The one-dimensional exponential model of H₄²⁺

Two electrons on a continuous line repel by w(r) = exp(−r/2), in atomic units. Fixed nuclei of charges 1, 1, 1 and 1 at x = −4.5, −1.5, 1.5 and 4.5 attract each with v(x) = −exp(−|x + 4.5|/2) − exp(−|x + 1.5|/2) − exp(−|x − 1.5|/2) − exp(−|x − 4.5|/2). E is the lowest singlet, and E′ the second singlet. Nuclear repulsion is not included.

Bounds, including those on v, orbital energies and Onsager's cost, are rounded outwards (lower ones down, upper ones up). Gaps come from the printed numbers.

Cutting the line at ±12 with Neumann conditions can only lower E, and v ≥ −0.031 outside. With one or two electrons out there, their repulsion dropped and the rest bounded as below, the energy is at least −1.210 − 0.031 = −1.241 or −2 × 0.031 = −0.062. So a lower bound for |x| < 12 holds on the whole line, up to −1.241.

At the nuclei, v(1.5) = −exp(−3) − exp(−1.5) − 1 − exp(−1.5) = −1.496 and v(4.5) = −exp(−4.5) − exp(−3) − exp(−1.5) − 1 = −1.284. Inside the cuts, orbitals 1 to 3 have energies of at least −1.210, −1.063, −0.882. Dropping w gives E ≥ −2 × 1.210 = −2.420.

Onsager: w is positive definite, so the two electrons with countercharges 0.3, 0.5, 0.5 and 0.3 at −4.5, −1.5, 1.5 and 4.5 have energy ≥ 0, self-terms included. In place of their repulsion, v becomes −0.7 exp(−|x + 4.5|/2) − 0.5 exp(−|x + 1.5|/2) − 0.5 exp(−|x − 1.5|/2) − 0.7 exp(−|x − 4.5|/2), at a cost of ½(2 + 0.3² + 0.5² + 0.5² + 0.3²)w(0) + 0.55w(3) + 0.3w(6) + 0.09w(9) ≤ 1.479. The new levels inside the cuts give E ≥ −2 × 0.662 − 1.479 = −2.803, worse than dropping w.

A preliminary trial state gives E ≤ −2.14. Bazley's inequality w ≥ P[P(w + c)⁻¹P]⁻¹P − c holds for any projection P and shift c > 0. If P keeps the orbital products with energy under the cutoff −2.14 + c, all others stay at or above −2.14, and a finite matrix gives the bound. For the orbitals (1,1) alone, ⟨w⟩ ≈ 0.450 would become 1/2.094 − 0.15 ≈ 0.328 at c = 0.15. The cutoff −1.99 keeps (1,1), (1,2), (1,3) and (2,2), where 1/(w + 0.15) ≈ [[2.094, 0, −0.695, −0.766], [0, 1.922, 0, 0], [−0.695, 0, 3.114, 0.996], [−0.766, 0, 0.996, 3.015]]. From unrounded entries and orbital energies, H becomes [[−2.02205, 0, 0.08682, 0.11032], [0, −1.90151, 0, 0], [0.08682, 0, −1.86811, −0.10104], [0.11032, 0, −0.10104, −1.88139]], which gives −2.142. The best trial state's main configurations in the first eight orbitals have these uncertified weights.
orbitals | energy | in that matrix's lowest state | in the best trial state
(1,1) | −2 × 1.210 = −2.420 | 0.5815 | 0.5795
(2,2) | −2 × 1.063 = −2.126 | 0.2390 | 0.2381
(1,3) | −1.210 − 0.882 = −2.092 | 0.1795 | 0.1821
all others | – | under 0.0005 | 0.0003

Rayleigh–Ritz with walls at ±12 gives upper bounds, and gaps are relative to w's effect, 0.279.
c | cutoff | Neumann states | lower | upper | gap | time
0.15 | −1.99 | 4 | −2.14101 | −2.14020 | 0.29% | 50 ms
0.7 | −1.44 | 13 | −2.14072 | −2.14051 | 0.075% | 50 ms
1.5 | −0.64 | 38 | −2.140659 | −2.140589 | 0.025% | 40 ms
3 | 0.86 | 113 | −2.140636 | −2.140608 | 0.010% | 80 ms
10 | 7.86 | 450 | −2.1406245 | −2.1406211 | 0.0012% | 0.38 s
So −2.1406245 ≤ E ≤ −2.1406211. The trial state has ⟨w⟩ ≈ 0.148 and largest natural occupations 1.500, 0.476, 0.024, under 0.001, with 0.33, 0.67, 0.67 and 0.33 electrons nearest to x = −4.5, −1.5, 1.5 and 4.5.

The same method encloses the other state.
state | bound without w (inside the cuts) | main orbitals and weight | lower | upper | minus E
second singlet | −2.273 | (1,2), 52% | −1.9638708 | −1.9638662 | [0.1767503, 0.1767583]

Moving the four nuclei gives:
spacings | nuclear repulsion | that plus E | E′ − E
2, 2, 2 | 3w(2) + 2w(4) + w(6) = 1.4241 | [−1.34835, −1.34833] | [0.30174, 0.30177]
2.5, 2.5, 2.5 | 3w(2.5) + 2w(5) + w(7.5) = 1.0472 | [−1.36702, −1.36701] | [0.22914, 0.22917]
3, 3, 3 | 3w(3) + 2w(6) + w(9) = 0.78007361 | [−1.3605509, −1.3605474] | [0.1767503, 0.1767583]
3.5, 3.5, 3.5 | 3w(3.5) + 2w(7) + w(10.5) = 0.5870 | [−1.33961, −1.33960] | [0.13504, 0.13508]
4.5, 4.5, 4.5 | 3w(4.5) + 2w(9) + w(13.5) = 0.3396 | [−1.28116, −1.28115] | [0.07299, 0.07302]
So along this path the total has a local minimum between (2, 2, 2) and (3, 3, 3).